Consistent marginals for the spin-½ Heisenberg comb on a J₁–J₂ backbone

Each cell n ∈ ℤ has spins aₙ and bₙ of length ½ (ħ = 1), and

H = Σₙ [aₙ·aₙ₊₁ + 0.75 aₙ·bₙ + 1.5 aₙ·aₙ₊₂].

Bound the ground-state energy per cell, e, by requiring a cluster's density matrix to look translation invariant.

Gaps and percentages come from the printed, rounded numbers, unless stated otherwise.

On the consecutive sites a₁, b₁, a₂, b₂, a₃, b₃, a₄ (written a₁…a₄), sharing each term equally among its copies gives

K = (1/3) (a₁·a₂ + a₂·a₃ + a₃·a₄) + (1/4) (a₁·b₁ + a₂·b₂ + a₃·b₃) + (3/4) (a₁·a₃ + a₂·a₄),

whose translates add up to H. The sectors of K begin at −1.24643 for total spin ½ (14 multiplets), −1.184 for 3/2 (14), −0.383 for 5/2 (6) and 0.8125 for 7/2 (1). So e ≥ −1.2465 (bounds are verified and rounded outwards). Averaged over translations, the true state has the same reduced density matrix (marginal) on a₁…a₃ and a₂…a₄, and minimizing ⟨K⟩ under that condition raises the bound to −1.2124. To see what matters, each row below requires one more operator to have the same mean on all its copies in the cluster. Each was picked for its gain and simplicity, from up to 13 tried at that step.

operator | copies' means in the previous optimal density matrix | e ≥ | part of the full gain so far | lost if only this row is dropped (from unrounded values)
aₙ·aₙ₊₁ | −0.13, 0.10, −0.13 | −1.2268 | 58% | 74%
aₙ·bₙ | −0.35, −0.17, −0.35 | −1.2159 | 90% | 3%
(aₙ·aₙ₊₁)(bₙ₊₁·aₙ₊₂) | 0.048, 0.070 | −1.2131 | 98% | 8%

The multipliers of these conditions add terms that cancel between translates. Rounded, they give the certificate

K′ = 0.25 a₁·a₂ + 0.55 a₂·a₃ + 0.2 a₃·a₄ + 0.15 a₁·b₁ + 0.3 a₂·b₂ + 0.3 a₃·b₃ + 0.75 a₁·a₃ + 0.75 a₂·a₄ − 0.25 (a₁·a₂)(b₂·a₃) + 0.25 (a₂·a₃)(b₃·a₄).

The sectors of K′ begin at −1.2137 for total spin ½, −1.182 for 3/2, −0.526 for 5/2 and 0.8125 for 7/2. So e ≥ −1.2137. The last row's −1.2131 uses the multipliers before rounding, and the full −1.2124 uses all the conditions, in separate certificates.

Matrix-product states of bond dimension χ give e ≤ −0.733 (χ = 2), −0.855 (χ = 4), −0.867 (χ = 8), −0.882 (χ = 16) and −0.889 (χ = 32). The best product state found has −0.583, so the correlation energy is about 0.306. The table's three lower bounds impose no condition, equal means for the terms of H, and equal marginals. The gap from the third to −0.889 is given relative to the correlation energy.

best cluster tried of each length | states | no condition | terms of H | marginals | gap | time
a₁…a₃ | 32 | −1.428 | −1.222 | −1.222 | 109% | 0.5 s
a₁…b₃ | 64 | −1.352 | −1.220 | −1.219 | 108% | 0.06 s
a₁…a₄ | 128 | −1.2465 | −1.2159 | −1.2124 | 106% | 0.08 s
a₁…b₄ | 256 | −1.235 | −1.2159 | −1.2124 | 106% | 0.1 s
a₁…a₅ | 512 | −1.087 | −0.965 | −0.957 | 22% | 0.2 s
a₁…b₅ | 1024 | −1.084 | −0.965 | −0.949 | 20% | 0.6 s
a₁…a₆ | 2048 | −1.038 | −0.960 | −0.947 | 19% | 5 s

Hence −0.947 ≤ e ≤ −0.889. The lower bound comes from the marginals on a₁…a₆, by a separate certificate that is not printed. On a₁…a₆, operators outside H close 18% of the gap left at −0.960.

uncertified mean | optimum on 7 spins | on 11 | trial state
aₙ·aₙ₊₁ | −0.001 | −0.020 | −0.055
aₙ·bₙ | −0.252 | −0.421 | −0.472
aₙ·aₙ₊₂ | −0.682 | −0.407 | −0.320
(aₙ·aₙ₊₁)(bₙ₊₁·aₙ₊₂) | 0.057 | 0.058 | 0.049

The optimum has entropy 1.00 bits on a₁…a₄ but 2.79 on a₁…a₃, a drop that no translation-invariant state can have. On a₁…a₆ the drop is 1.4 bits.

With coefficient g on O = aₙ·aₙ₊₂, equal marginals within a₁…a₅ and freshly optimized trial states with χ ≤ 16 give:

g | e ≥ | e ≤ | product state | gap | ⟨O⟩ at the optimum | in the trial state
0.375 | −0.68712 | −0.68637 | −0.36458 | 0.23% | −0.005 | 0.007
0.75 | −0.730 | −0.707 | −0.417 | 7.9% | −0.197 | −0.126
1.5 | −0.957 | −0.882 | −0.583 | 25% | −0.397 | −0.317
2.25 | −1.275 | −1.160 | −0.764 | 29% | −0.442 | −0.398
3 | −1.614 | −1.467 | −0.948 | 28% | −0.462 | −0.417